LiHe₃⁷⁺ as an even chain: a lower bound from the local energy of a Jastrow function, built term by term from a shortlist

Two electrons move around these fixed nuclei, with positions (x, y, z) in bohr:
  1: charge 3 at (0, 0, −0.753)
  2: charge 2 at (0, 0, 0.047)
  3: charge 2 at (0, 0, 0.847)
  4: charge 2 at (0, 0, 1.647)
E is the ground-state energy. In atomic units, without the constant repulsion between the nuclei, H = −∇²/2 + V, where ∇ acts on the coordinates of both electrons, u is the distance between them, and V is 1/u plus the sum over electrons and nuclei of −(charge)/(distance). Write Δ for ∇².
A variational calculation with many Gaussians gives −18.367, a little above E (computed). The task is to prove a lower bound without a basis set.

Terms that are alike share a coefficient, and are written as sums:
  Σ is over all the nuclei
  Σ_A is over nucleus 1
  Σ_B is over nucleus 2
  Σ_C is over nucleus 3
  Σ_D is over nucleus 4
  Σ_K is over the pair (1, 2), 0.80 apart
Inside a sum, a is an electron's distance from the first nucleus and b from the second. So |∇a| = 1 and Δa = 2/a, and c = ∇a·∇b is the cosine of the angle between the directions to the two nuclei. Also r² = x² + y² + z². A term for one electron stands for its sum over both.
Terms for both electrons depend on u and, inside a sum, on the electrons' distances a₁ and a₂ from the nucleus, on Hylleraas's coordinates s = a₁ + a₂ and t = a₁ − a₂, and on the scalar product h of their positions measured from it. In those terms p = a₁a₂, and c is instead h/p, the cosine of the angle between the electrons. Then
  |∇s|² = 2, |∇t|² = 2, |∇u|² = 2, |∇h|² = (s² + t²)/2, ∇s·∇t = 0, ∇s·∇u = s(1 − c)/u, ∇s·∇h = sc, ∇t·∇u = t(1 + c)/u, ∇t·∇h = −tc, ∇u·∇h = −u, Δs = 2s/p, Δt = −2t/p, Δu = 4/u, Δh = 0.
They may also use v = z/√(0.3 + r²) and w = z/(0.3 + r²), with a subscript for the electron.

The local energy of φ = exp(−S) is
  W = Hφ/φ = V + ΔS/2 − |∇S|²/2.
For any state ψ, integration by parts gives ⟨ψ|H − W|ψ⟩ = ∫|∇ψ − ψ∇φ/φ|²/2 ≥ 0, so E ≥ inf W (Barta's inequality). Here S must be finite inside the region. It may have cusps, but no kink across a surface, which would add a delta function to W. W is concave in the coefficients of S, so optimizing them is a convex problem with one constraint for each configuration, and only a few constraints are active. Adding a multiple of f to S changes W at the rate Δf/2 − ∇S·∇f. It can raise the best bound by at most its coefficient times the sum of these rates, weighted by the active constraints' Lagrange multipliers. Limits are for ε → 0⁺. Where W diverges, the constraint is that its leading coefficient is not negative, and the rates are those of that coefficient. The rates use the printed coefficients. Multipliers and optimized values are only computed. The multipliers add up to 1, apart from those where W diverges, and negligible ones are left out. “Proved” means that W ≥ the bound was verified for all configurations by interval arithmetic on boxes, with 1/r as a coordinate far away, and with each pole bounded through its coefficient. In six dimensions that is costly, so only the last S is proved. To keep it affordable, the optimization holds the coefficient of each pole at a nucleus above 0.036, and that of 1/u above 0.15. The proved bound is rounded down, and the gaps and the final percentage come from the printed energies.

Start with S = α Σ_A(a) + β Σ_B(a) + γ Σ_C(a) + δ Σ_D(a), a product of orbitals on all the nuclei. W's poles at the nuclei must not be negative, so α ≥ 3, β ≥ 2, γ ≥ 2 and δ ≥ 2. But far away all the ∇a are parallel, so |∇S|² tends to at least 162, and the best bound is only −81. S needs each cusp only near its own nucleus.

The first new term comes from a scan of logarithms and reciprocals of sums over the nuclei, with constants sized from the charges and the variational calculation. Every candidate in turn is added, with all the coefficients roughly optimized, and one is picked by how much of the gap to the computed E it closes, with a penalty for its length. The other candidates shown are sampled afterwards, favouring those that gain, but leaving out any that beat it or nearly tie.

Round 1. About 220 candidates are tried for a term ηf, including these:
  f = 1/Σ(1/(2 + a)), for which, with m for the sum, ∇m = Σ((−1/(2 + a)²)∇a), Δm = Σ(2/(2 + a)³ − 2/(a(2 + a)²)) and Δf = 2|∇m|²/m³ − Δm/m².
  f = ln(Σ(1/(2 + a)⁴)), for which, with m for the sum, ∇m = Σ((−4/(2 + a)⁵)∇a), Δm = Σ(20/(2 + a)⁶ − 8/(a(2 + a)⁵)) and Δf = Δm/m − |∇m|²/m².
  f = ln(Σ(exp(−2.5a))), for which, with m for the sum, ∇m = Σ((−2.5 exp(−2.5a))∇a), Δm = Σ((6.25 − 5/a) exp(−2.5a)) and Δf = Δm/m − |∇m|²/m².
  f = ln(Σ_A(exp(−4a)) + Σ_B(exp(−4a)) + Σ_C(exp(−4a)) + 5 Σ_D(exp(−4a))).
With all the coefficients optimized again:
  f | best η | bound
  1/Σ(1/(2 + a)) | 31 | −20.3
  ln(Σ(1/(2 + a)⁴)) | −2.1 | −20.7
  ln(Σ(exp(−2.5a))) | −1.2 | −19.5
  ln(Σ_A(exp(−4a)) + Σ_B(exp(−4a)) + Σ_C(exp(−4a)) + 5 Σ_D(exp(−4a))) | −0.58 | −21.1
Keep ln(Σ(exp(−2.5a))), so that S = α Σ_A(a) + β Σ_B(a) + γ Σ_C(a) + δ Σ_D(a) + η ln(Σ(exp(−2.5a))).
Refined further, the optimum has η ≈ −1.15, δ ≈ 0.0525, γ ≈ 0.34, β ≈ −0.0939 and α ≈ 0.625, and before rounding gives inf W ≈ −19.53 (computed), which leaves a gap of 1.2 to the computed E.
At the optimum, the active constraints are:
  (1) electron 1 at (0.25, 0, −0.48), 0.37 from nucleus 1; electron 2 at (−0.41, 0, 1.03), 0.45 from nucleus 3; u ≈ 1.6: multiplier 0.48
  (2) electron 1 at (0, 0, −1.02), 0.27 from nucleus 1; electron 2 at (0.01, 0, 0.32), 0.27 from nucleus 2; u ≈ 1.3: multiplier 0.41
  (3) electron 1 at (−0.35, 0, −0.57), 0.39 from nucleus 1; electron 2 at (0.37, 0, 0.35), 0.48 from nucleus 2; u ≈ 1.2: multiplier 0.11

Later terms often gain nothing until others are there, so a larger search, which is not shown, first makes a shortlist. From about 290 simple terms, sized in the same way, it adds many to S, picking each to reduce the mean square of W's shortfall below a goal near the computed E. It then drops the least useful of them until eight are left, and repeats the adding and dropping twice more.
The later rounds go back to the S of round 1, and only decide in what order to add these terms, and when to stop. Each optimizes roughly with every unused one, then fully with the three that look best, and keeps the best of those. Their pairs are tried too, and the best pair is kept instead if it does clearly better and none of the three gains much alone. Only then are the pairs shown, without near-ties. A few other terms are drawn at random for comparison. They are never kept, and are left out if they nearly tie with the best of the three, or beat it.

Round 2. The shortlist has eight candidates for a term ζf, and these look best:
  f = (w₁ − w₂)².
  f = (v₁ − v₂)²/(0.5 + u).
  f = Σ_B(u/(2 + s)), Δf = Σ_B(4/(u(2 + s)) − 2s(1 − c)/(u(2 + s)²) − 2su/(p(2 + s)²) + 4u/(2 + s)³).
Others, for comparison:
  f = Σ_A(u²/(2 + s + u)²), Δf = Σ_A(12/(2 + s + u)² − 8s(1 − c)/(2 + s + u)³ − 24u/(2 + s + u)³ − 4su²/(p(2 + s + u)³) + 12su(1 − c)/(2 + s + u)⁴ + 24u²/(2 + s + u)⁴).
  f = Σ_A(h/(1 + s)²), Δf = Σ_A(−4hs/(p(1 + s)³) − 4sc/(1 + s)³ + 12h/(1 + s)⁴).
  f = ln(Σ_A(exp(−4a)) + Σ_B(exp(−4a)) + 0.03 Σ_C(exp(−4a)) + Σ_D(exp(−4a))).
With all the coefficients optimized again:
  f | rates at (1), (2), (3) | weighted sum | best ζ | bound
  (w₁ − w₂)² | −5.7, −25, −5.6 | −14 | −0.031 | −19.33
  (v₁ − v₂)²/(0.5 + u) | −1.0, −6.1, −0.94 | −3.1 | −0.094 | −19.35
  Σ_B(u/(2 + s)) | −0.44, −1.1, −0.66 | −0.73 | −0.52 | −19.35
  Σ_A(u²/(2 + s + u)²) | −0.078, −0.31, −0.13 | −0.18 | −1.6 | −19.37
  Σ_A(h/(1 + s)²) | 0.0022, 0.94, 0.25 | 0.41 | 0.47 | −19.42
  ln(Σ_A(exp(−4a)) + Σ_B(exp(−4a)) + 0.03 Σ_C(exp(−4a)) + Σ_D(exp(−4a))) | 3.5, −8.7, 2.6 | −1.6 | −0.029 | −19.52
Keep (w₁ − w₂)², so that S = α Σ_A(a) + β Σ_B(a) + γ Σ_C(a) + δ Σ_D(a) + η ln(Σ(exp(−2.5a))) + ζ(w₁ − w₂)².
Refined further, the optimum has ζ ≈ −0.0304, η ≈ −1.11, δ ≈ 0.22, γ ≈ 0.144, β ≈ −0.092 and α ≈ 0.647, and before rounding gives inf W ≈ −19.33 (computed), which leaves a gap of 0.96.
At the optimum, the active constraints are:
  (1) electron 1 at (−0.36, 0, −0.6), 0.39 from nucleus 1; electron 2 at (0.43, 0, 0.34), 0.52 from nucleus 2; u ≈ 1.2: multiplier 0.64
  (2) electron 1 at (−0.03, 0, −0.94), 0.19 from nucleus 1; electron 2 at (0.38, 0, 0.36), 0.49 from nucleus 2; u ≈ 1.4: multiplier 0.16
  (3) electron 1 at (−0.02, 0, 0.17), 0.12 from nucleus 2; electron 2 at (0.19, 0, 1.1), 0.32 from nucleus 3; u ≈ 0.95: multiplier 0.12
  (4) electron 1 at (−0.06, 0, −0.94), 0.20 from nucleus 1; electron 2 at (0.27, 0, 0.01), 0.27 from nucleus 2; u ≈ 1.0: multiplier 0.08

Round 3. The shortlist has seven candidates for a term κf, and these look best:
  f = ln(Σ_A(exp(−4a)) + Σ_B(exp(−4a)) + 0.2 Σ_C(exp(−4a)) + Σ_D(exp(−4a))).
  f = Σ_B(u/(2 + s)).
  f = Σ_K(ln(0.5 + ab)), Δf = Σ_K(2a/(b(0.5 + ab)) + 2b/(a(0.5 + ab)) + 2c/(0.5 + ab) − a²/(0.5 + ab)² − b²/(0.5 + ab)² − 2abc/(0.5 + ab)²).
Others, for comparison:
  f = Σ_B(1/(0.05 + a²)), Δf = Σ_B(8a²/(0.05 + a²)³ − 6/(0.05 + a²)²).
  f = Σ_K(ln(0.5 + (a − b)²)), Δf = Σ_K(4(a − b)/(a(0.5 + (a − b)²)) − 4(a − b)/(b(0.5 + (a − b)²)) + 4(1 − c)/(0.5 + (a − b)²) + 8(a − b)²(c − 1)/(0.5 + (a − b)²)²).
  f = Σ_A(ln(0.5 + a)), Δf = Σ_A(2/(a(0.5 + a)) − 1/(0.5 + a)²).
With all the coefficients optimized again:
  f | rates at (1), (2), (3), (4) | weighted sum | best κ | bound
  ln(Σ_A(exp(−4a)) + Σ_B(exp(−4a)) + 0.2 Σ_C(exp(−4a)) + Σ_D(exp(−4a))) | 4.6, −4.2, −23, −8.6 | −1.2 | −0.041 | −19.30
  Σ_B(u/(2 + s)) | −0.68, −0.70, 0.24, −0.66 | −0.57 | −0.17 | −19.25
  Σ_K(ln(0.5 + ab)) | −1.1, 1.3, 8.1, 2.4 | 0.67 | 0.076 | −19.30
  Σ_B(1/(0.05 + a²)) | 32, 33, −370, 50 | −15 | no gain (meaning under about 1% of what is left to gain)
  Σ_K(ln(0.5 + (a − b)²)) | 1.5, −6.4, −10, −6.2 | −1.8 | −0.030 | −19.29
  Σ_A(ln(0.5 + a)) | −0.94, 0.95, −1.3, 1.1 | −0.52 | −0.065 | −19.31
Some pairs, as κf + νg:
  f | g | best κ, ν | bound
  Σ_K(ln(0.5 + ab)) | ln(Σ_A(exp(−4a)) + Σ_B(exp(−4a)) + 0.2 Σ_C(exp(−4a)) + Σ_D(exp(−4a))) | 0.049, −0.034 | −19.28
  Σ_B(u/(2 + s)) | Σ_K(ln(0.5 + ab)) | −0.17, 0.078 | −19.21
  Σ_B(u/(2 + s)) | ln(Σ_A(exp(−4a)) + Σ_B(exp(−4a)) + 0.2 Σ_C(exp(−4a)) + Σ_D(exp(−4a))) | −0.17, −0.032 | −19.23
Keep Σ_B(u/(2 + s)) and Σ_K(ln(0.5 + ab)), so that S = α Σ_A(a) + β Σ_B(a) + γ Σ_C(a) + δ Σ_D(a) + η ln(Σ(exp(−2.5a))) + ζ(w₁ − w₂)² + κ Σ_B(u/(2 + s)) + ν Σ_K(ln(0.5 + ab)).
Refined further, the optimum has ν ≈ 0.0762, κ ≈ −0.168, ζ ≈ −0.0238, η ≈ −1.08, δ ≈ 0.226, γ ≈ 0.188, β ≈ −0.151 and α ≈ 0.666, and before rounding gives inf W ≈ −19.22 (computed), which leaves a gap of 0.85.
At the optimum, the active constraints are:
  (1) electron 1 at (0.3, 0.01, −0.65), 0.32 from nucleus 1; electron 2 at (0.39, 0, 0.42), 0.54 from nucleus 2; u ≈ 1.1: multiplier 0.4
  (2) electron 1 at (0.25, 0, −0.02), 0.26 from nucleus 2; electron 2 at (0.01, 0, −1.06), 0.31 from nucleus 1; u ≈ 1.1: multiplier 0.22
  (3) electron 1 at (0.22, 0, 1.07), 0.31 from nucleus 3; electron 2 at (0.29, 0, −0.56), 0.35 from nucleus 1; u ≈ 1.6: multiplier 0.13
  (4) electron 1 at (0.05, 0, −1.04), 0.29 from nucleus 1; electron 2 at (0.37, 0, 0.35), 0.48 from nucleus 2; u ≈ 1.4: multiplier 0.09
  (5) electron 1 at (0.01, 0, 0.2), 0.15 from nucleus 2; electron 2 at (0.1, 0, 1.11), 0.28 from nucleus 3; u ≈ 0.91: multiplier 0.09
  (6) electron 1 at (−0.24, 0.22, −0.61), 0.36 from nucleus 1; electron 2 at (0.4, 0, 0.39), 0.53 from nucleus 2; u ≈ 1.2: multiplier 0.07

Round 4. The shortlist has five candidates for a term τf, and these look best:
  f = ln(Σ_A(exp(−3a)) + Σ_B(exp(−3a)) + Σ_C(exp(−3a)) + 2 Σ_D(exp(−3a))).
  f = (v₁ − v₂)²/(0.5 + u).
  f = z²/√(0.05 + r²), Δf = −7z²/((0.05 + r²)√(0.05 + r²)) + 3r²z²/((0.05 + r²)²√(0.05 + r²)) + 2/√(0.05 + r²).
Another, for comparison:
  f = ln(Σ_A(exp(−6a)) + Σ_B(exp(−6a)) + Σ_C(exp(−6a)) + 0.7 Σ_D(exp(−6a))).
With all the coefficients optimized again:
  f | rates at (1), (2), (3), (4), (5), (6) | weighted sum | best τ | bound
  ln(Σ_A(exp(−3a)) + Σ_B(exp(−3a)) + Σ_C(exp(−3a)) + 2 Σ_D(exp(−3a))) | 2.3, −0.21, −0.61, 3.2, −12, 3.0 | 0.21 | 0.37 | −19.183
  (v₁ − v₂)²/(0.5 + u) | −3.4, 0.53, −2.0, −2.1, 3.8, −0.98 | −1.4 | −0.064 | −19.169
  z²/√(0.05 + r²) | 0.33, −1.8, −1.5, −4.2, −5.0, 0.63 | −1.2 | −0.060 | −19.173
  ln(Σ_A(exp(−6a)) + Σ_B(exp(−6a)) + Σ_C(exp(−6a)) + 0.7 Σ_D(exp(−6a))) | 7.2, −4.6, −1.3, 8.1, −29, 8.7 | 0.43 | no gain
Some pairs, as τf + ξg:
  f | g | best τ, ξ | bound
  (v₁ − v₂)²/(0.5 + u) | ln(Σ_A(exp(−3a)) + Σ_B(exp(−3a)) + Σ_C(exp(−3a)) + 2 Σ_D(exp(−3a))) | −0.094, 0.51 | −19.09
  (v₁ − v₂)²/(0.5 + u) | z²/√(0.05 + r²) | −0.14, −0.090 | −18.98
  z²/√(0.05 + r²) | ln(Σ_A(exp(−3a)) + Σ_B(exp(−3a)) + Σ_C(exp(−3a)) + 2 Σ_D(exp(−3a))) | −0.049, 0.083 | −19.17
Keep (v₁ − v₂)²/(0.5 + u) and z²/√(0.05 + r²), so that S = α Σ_A(a) + β Σ_B(a) + γ Σ_C(a) + δ Σ_D(a) + η ln(Σ(exp(−2.5a))) + ζ(w₁ − w₂)² + κ Σ_B(u/(2 + s)) + ν Σ_K(ln(0.5 + ab)) + τ(v₁ − v₂)²/(0.5 + u) + ξz²/√(0.05 + r²).
Refined further, the optimum has ξ ≈ −0.0899, τ ≈ −0.143, ν ≈ 0.112, κ ≈ −0.456, ζ ≈ 0.0331, η ≈ −0.976, δ ≈ 0.308, γ ≈ 0.224, β ≈ −0.0358 and α ≈ 0.771, and before rounding gives inf W ≈ −18.98 (computed), which leaves a gap of 0.61.
At the optimum, the active constraints with the largest multipliers are:
  (1) electron 1 at (0.21, 0, 0.01), 0.21 from nucleus 2; electron 2 at (0.9, 0, −0.32), 0.97 from nucleus 2; u ≈ 0.76: multiplier 0.29
  (2) electron 1 at (−0.27, 0, −0.57), 0.33 from nucleus 1; electron 2 at (0.35, 0, 0.33), 0.45 from nucleus 2; u ≈ 1.1: multiplier 0.27
  (3) electron 1 at (0.08, 0, −0.97), 0.23 from nucleus 1; electron 2 at (0.53, 0, 0.21), 0.55 from nucleus 2; u ≈ 1.3: multiplier 0.26
  (4) electron 1 at (0, 0, 0.25), 0.20 from nucleus 2; electron 2 at (0, 0, 1.08), 0.23 from nucleus 3; u ≈ 0.83: multiplier 0.09

Round 5. The shortlist has three candidates for a term θf:
  f = ln(Σ_A(exp(−3a)) + Σ_B(exp(−3a)) + Σ_C(exp(−3a)) + 2 Σ_D(exp(−3a))).
  f = ln(Σ_A(exp(−4a)) + Σ_B(exp(−4a)) + 0.2 Σ_C(exp(−4a)) + Σ_D(exp(−4a))).
  f = Σ_B(t²/(0.5 + u)²), Δf = Σ_B(4/(0.5 + u)² − 4t²/(p(0.5 + u)²) − 8t²(2 + c)/(u(0.5 + u)³) + 12t²/(0.5 + u)⁴).
Others, for comparison:
  f = Σ_A(t²/(1 + u)), Δf = Σ_A(4/(1 + u) − 4t²/(p(1 + u)) − 4t²(2 + c)/(u(1 + u)²) + 4t²/(1 + u)³).
  f = ln(10 Σ_A(exp(−2.5a)) + Σ_B(exp(−2.5a)) + Σ_C(exp(−2.5a)) + Σ_D(exp(−2.5a))).
  f = ln(Σ_A(exp(−6a)) + 2 Σ_B(exp(−6a)) + Σ_C(exp(−6a)) + Σ_D(exp(−6a))).
With all the coefficients optimized again:
  f | best θ | bound
  ln(Σ_A(exp(−3a)) + Σ_B(exp(−3a)) + Σ_C(exp(−3a)) + 2 Σ_D(exp(−3a))) | 0.25 | −18.949
  ln(Σ_A(exp(−4a)) + Σ_B(exp(−4a)) + 0.2 Σ_C(exp(−4a)) + Σ_D(exp(−4a))) | −0.030 | −18.967
  Σ_B(t²/(0.5 + u)²) | −0.029 | −18.950
  Σ_A(t²/(1 + u)) | no gain
  ln(10 Σ_A(exp(−2.5a)) + Σ_B(exp(−2.5a)) + Σ_C(exp(−2.5a)) + Σ_D(exp(−2.5a))) | no gain
  ln(Σ_A(exp(−6a)) + 2 Σ_B(exp(−6a)) + Σ_C(exp(−6a)) + Σ_D(exp(−6a))) | no gain
Some pairs, as θf + ωg:
  f | g | best θ, ω | bound
  ln(Σ_A(exp(−3a)) + Σ_B(exp(−3a)) + Σ_C(exp(−3a)) + 2 Σ_D(exp(−3a))) | Σ_B(t²/(0.5 + u)²) | 0.22, −0.024 | −18.93
  Σ_B(t²/(0.5 + u)²) | ln(Σ_A(exp(−4a)) + Σ_B(exp(−4a)) + 0.2 Σ_C(exp(−4a)) + Σ_D(exp(−4a))) | −0.033, −0.023 | −18.94
  ln(Σ_A(exp(−3a)) + Σ_B(exp(−3a)) + Σ_C(exp(−3a)) + 2 Σ_D(exp(−3a))) | ln(Σ_A(exp(−4a)) + Σ_B(exp(−4a)) + 0.2 Σ_C(exp(−4a)) + Σ_D(exp(−4a))) | 0.34, −0.045 | −18.90
Keep ln(Σ_A(exp(−3a)) + Σ_B(exp(−3a)) + Σ_C(exp(−3a)) + 2 Σ_D(exp(−3a))) and ln(Σ_A(exp(−4a)) + Σ_B(exp(−4a)) + 0.2 Σ_C(exp(−4a)) + Σ_D(exp(−4a))), so that S = α Σ_A(a) + β Σ_B(a) + γ Σ_C(a) + δ Σ_D(a) + η ln(Σ(exp(−2.5a))) + ζ(w₁ − w₂)² + κ Σ_B(u/(2 + s)) + ν Σ_K(ln(0.5 + ab)) + τ(v₁ − v₂)²/(0.5 + u) + ξz²/√(0.05 + r²) + θ ln(Σ_A(exp(−3a)) + Σ_B(exp(−3a)) + Σ_C(exp(−3a)) + 2 Σ_D(exp(−3a))) + ω ln(Σ_A(exp(−4a)) + Σ_B(exp(−4a)) + 0.2 Σ_C(exp(−4a)) + Σ_D(exp(−4a))).
Refined further, the optimum has ω ≈ −0.046, θ ≈ 0.345, ξ ≈ −0.0939, τ ≈ −0.146, ν ≈ 0.105, κ ≈ −0.415, ζ ≈ 0.0353, η ≈ −1.33, δ ≈ 0.357, γ ≈ 0.133, β ≈ −0.0245 and α ≈ 0.775, and before rounding gives inf W ≈ −18.9 (computed), which leaves a gap of 0.53.
The search went on, but no later round gained much, so the rest of the shortlist is left unused.

With the coefficients rounded one at a time, optimizing the rest again, and with room left for the interval arithmetic,
  S = 0.78 Σ_A(a) − 0.01 Σ_B(a) + 0.12 Σ_C(a) + 0.37 Σ_D(a) − 1.28 ln(Σ(exp(−2.5a))) + 0.033(w₁ − w₂)² − 0.41 Σ_B(u/(2 + s)) + 0.08 Σ_K(ln(0.5 + ab)) − 0.14(v₁ − v₂)²/(0.5 + u) − 0.1z²/√(0.05 + r²) + 0.3 ln(Σ_A(exp(−3a)) + Σ_B(exp(−3a)) + Σ_C(exp(−3a)) + 2 Σ_D(exp(−3a))) − 0.05 ln(Σ_A(exp(−4a)) + Σ_B(exp(−4a)) + 0.2 Σ_C(exp(−4a)) + Σ_D(exp(−4a)))
is proved to give E ≥ −18.96. Without the electrons' repulsion the energy would be −19.716 (computed), so the bound recovers about 56% of what the repulsion adds.